Anticommutation bounds for Ising bonds with mixed axes in a field on an 11-site fragment of the triangular lattice

With Pauli matrices X, Y, Z on 11 sites, H is the sum of
−XᵢXⱼ on i–j = 3–6, 4–6, 6–8, 7–10
−2ZᵢZⱼ on i–j = 2–4, 2–5, 6–7, 8–9, 8–11
−3YᵢYⱼ on i–j = 1–3, 3–4, 4–5, 7–8, 9–11
−2Zᵢ on every site
Bound its lowest eigenvalue E₀.

Bounds, including those on the stars' eigenvalues, are rounded outwards (lower ones down, upper ones up). Percentages come from the printed bounds.

The 25 terms alone give E₀ ≥ −4×1 − 16×2 − 5×3 = −51. If strings P anticommute in pairs, (Σ cP)² = Σ c². Split H into such groups, and add up their minima:
  −X₃X₆ − 3Y₁Y₃ − 2Z₃ ≥ −√14
  −X₄X₆ − 2Z₂Z₄ − 3Y₄Y₅ ≥ −√14
  −X₆X₈ − 2Z₈Z₁₁ − 3Y₇Y₈ ≥ −√14
  −X₇X₁₀ − 2Z₁₀ ≥ −√5
  −3Y₃Y₄ − 2Z₄ ≥ −√13
  −3Y₉Y₁₁ − 2Z₉ ≥ −√13
  the 10 terms left, one by one, ≥ −20
So E₀ ≥ −3×√14 − √5 − 10×2 − 2×√13 ≥ −40.673.

Halving some terms between two groups does better:
  −0.5X₃X₆ − 1.5Y₁Y₃ − 2Z₃ ≥ −√6.5
  −0.5X₃X₆ − 2Z₆ ≥ −√4.25
  −0.5X₄X₆ − 2Z₂Z₄ − 1.5Y₃Y₄ ≥ −√6.5
  −0.5X₄X₆ − 1.5Y₃Y₄ − 2Z₄ ≥ −√6.5
  −0.5X₆X₈ − 2Z₈Z₉ ≥ −√4.25
  −0.5X₆X₈ − 2Z₈Z₁₁ ≥ −√4.25
  −0.5X₇X₁₀ − 2Z₆Z₇ − 1.5Y₇Y₈ ≥ −√6.5
  −0.5X₇X₁₀ − 1.5Y₇Y₈ − 2Z₇ ≥ −√6.5
  −2Z₂Z₅ − 1.5Y₄Y₅ ≥ −2.5
  −1.5Y₁Y₃ − 2Z₁ ≥ −2.5
  −1.5Y₄Y₅ − 2Z₅ ≥ −2.5
  −1.5Y₉Y₁₁ − 2Z₉ ≥ −2.5
  −1.5Y₉Y₁₁ − 2Z₁₁ ≥ −2.5
  −2Z₂ ≥ −2
  −2Z₈ ≥ −2
  −2Z₁₀ ≥ −2
So E₀ ≥ −5×√6.5 − 3×√4.25 − 5×2.5 − 3×2 ≥ −37.433.

Or split H into stars, each with the field on a site and half of each of its bonds. Their lowest eigenvalues are at least −2.5 for {1}, −4 for {2}, −3.641 for {3}, −4.273 for {4}, −3.355 for {5,6,9,11}, −3.392 for {7}, −4.302 for {8} and −2.062 for {10}, so E₀ ≥ −37.59.

From above, take a stabilizer state with Z₁ = Z₂ = Z₃ = Z₄ = Z₅ = Z₆ = Z₇ = Z₈ = Z₉ = Z₁₀ = Z₁₁ = +1. Then Z₂Z₄ = Z₂·Z₄ = +1, Z₂Z₅ = Z₂·Z₅ = +1, Z₆Z₇ = Z₆·Z₇ = +1, Z₈Z₉ = Z₈·Z₉ = +1 and Z₈Z₁₁ = Z₈·Z₁₁ = +1. The other 9 terms average 0, as each anticommutes with one of these (X₃X₆ with Z₃, X₄X₆ with Z₄, X₆X₈ with Z₆, X₇X₁₀ with Z₇, Y₁Y₃ with Z₁, Y₃Y₄ with Z₃, Y₄Y₅ with Z₄, Y₇Y₈ with Z₇, …). So E₀ ≤ −16×2 = −32.

A Lanczos vector on 2048 states certifies E₀ ≤ −35.62479. Relative to that upper bound, the groups are 5.1% off, the stars 5.5% and the stabilizer state 10%. A moment bound minimizes ⟨H⟩ requiring only ⟨O†O⟩ ≥ 0, for O in the span of 1 and:
  the 33 single Paulis (114 moments after symmetry): E₀ ≥ −37.514, 5.3% off
  the 25 terms, knowing only which anticommute (Lovász): E₀ ≥ −36.642, 2.9% off
  the terms, with their true products (229 moments): E₀ ≥ −36.422, 2.2% off
  + all strings on a site or bond (1201 moments, 0.8 s): E₀ ≥ −35.6254, 0.0017% off
  + products of touching terms (1474 moments, 1 s): E₀ ≥ −35.6249, <0.001% off

Uncertified means of each type of term:
term | Lovász | last relaxation | a ground state
XX | 0.201 | 0.110 | 0.110
ZZ | 0.863 | 0.882 | 0.882
YY | 0.513 | 0.442 | 0.442
Z | 0.887 | 0.897 | 0.897